A particle in a convex pentagon

The vertices are A(0, 0), B(7, 1), C(7, 4), D(1, 6) and E(0, 5). Bound the lowest eigenvalue λ of the continuum −∇² with hard walls.

Bounds are rounded outwards (lower ones down, upper ones up), and mean energies are rounded up. Gaps and errors come from the printed bounds.

Each side has a linear function d that vanishes on it, and a point's distance from it is d/|∇d|.

side | function | length | value at (3, 3) | length/distance
AB | d₁ = 7y − x | 5√2 | 18 | 25/9
BC | d₂ = 7 − x | 3 | 4 | 3/4
CD | d₃ = 19 − x − 3y | 2√10 | 7 | 20/7
DE | d₄ = x + 5 − y | √2 | 5 | 2/5
EA | d₅ = x | 5 | 3 | 5/3

The area is S = 32, the perimeter P = 22.810, and the last column adds up to Q = 8.4516. As 3d₁ + 7d₃ + 10d₅ = 133, the inradius is R ≤ 133/(15√2 + 7√10 + 10) ≤ 2.494. With j = 2.4048255… the first zero of J₀, the classical inequalities for convex regions give:

name | inequality | bound
Hersch | λ ≥ (π/2R)² | 0.3966
Makai | λ ≥ (πP/4S)² | 0.3134
Faber–Krahn | λ ≥ πj²/S | 0.5677
Pólya–Szegő | λ ≤ j²Q/2S | 0.7638
Pólya | λ ≤ (πP/2S)² | 1.254

Next, |∇ψ|² = (1/15)(∂xψ − 3∂yψ)² + (5/6)(∂xψ)² + (1/10)(∂xψ + 2∂yψ)². The longest chords in these directions are (41/22)×(1, −3) (between D and (63/22, 9/22)), 7×(1, 0) (between C and (0, 4)) and (19/7)×(1, 2) (between A and (19/7, 38/7)). On a chord t×v, the squared derivative along v costs at least π²/t², so λ ≥ π²(484/25215 + 5/294 + 49/3610) ≥ 0.4912.

Barta's bound is the infimum of −∇²φ/φ for a positive φ. With φ = d₁^0.9 d₂^0.5 d₃^0.9 d₄^0.3 d₅^0.8 that ratio is

4.5/d₁² + 0.25/d₂² + 0.9/d₃² + 0.42/d₄² + 0.16/d₅² − 0.9/(d₁d₂) + 32.4/(d₁d₃) + 4.32/(d₁d₄) + 1.44/(d₁d₅) − 0.9/(d₂d₃) + 0.3/(d₂d₄) + 0.8/(d₂d₅) − 1.08/(d₃d₄) + 1.44/(d₃d₅) − 0.48/(d₄d₅).

Exact Bernstein coefficients on 21 triangles show it to be at least 0.453. At (2.7, 3), where d = (18.3, 4.3, 7.3, 4.7, 2.7), it is 0.4541. This bound is below Faber–Krahn's.

Crouzeix–Raviart elements prove λ₂ ≥ 1.31, so Temple's bound is mean − variance/(1.31 − mean). The trial states are d₁d₂d₃d₄d₅ times a polynomial. The mean energy and variance below belong to the polynomial that is best for Temple, and Rayleigh's upper bound has its own.

degree | terms | mean | variance | Temple | Rayleigh | gap/Rayleigh | time
0 | 1 | 0.7242 | 0.1589 | 0.4529 | 0.7242 | 37% | 5 ms
1 | 3 | 0.6867 | 0.0334 | 0.6331 | 0.6763 | 6.4% | 6 ms
2 | 6 | 0.69812 | 0.0312 | 0.6471 | 0.6716 | 3.6% | 7 ms
4 | 15 | 0.7275 | 0.04154 | 0.6561 | 0.6692 | 2.0% | 10 ms
6 | 28 | 0.7370 | 0.0438 | 0.6605 | 0.6687 | 1.2% | 20 ms
8 | 45 | 0.7324 | 0.0404 | 0.6624 | 0.668489 | 0.91% | 30 ms

Lehmann–Goerisch with 546 quintic finite-element functions gives 0.6684014 ≤ λ ≤ 0.6684017. Measured from the latter, Temple's error at degree 8 is about 69 times Rayleigh's. At E, with 135.0°, ψ grows as r^1.33, but these polynomials as r².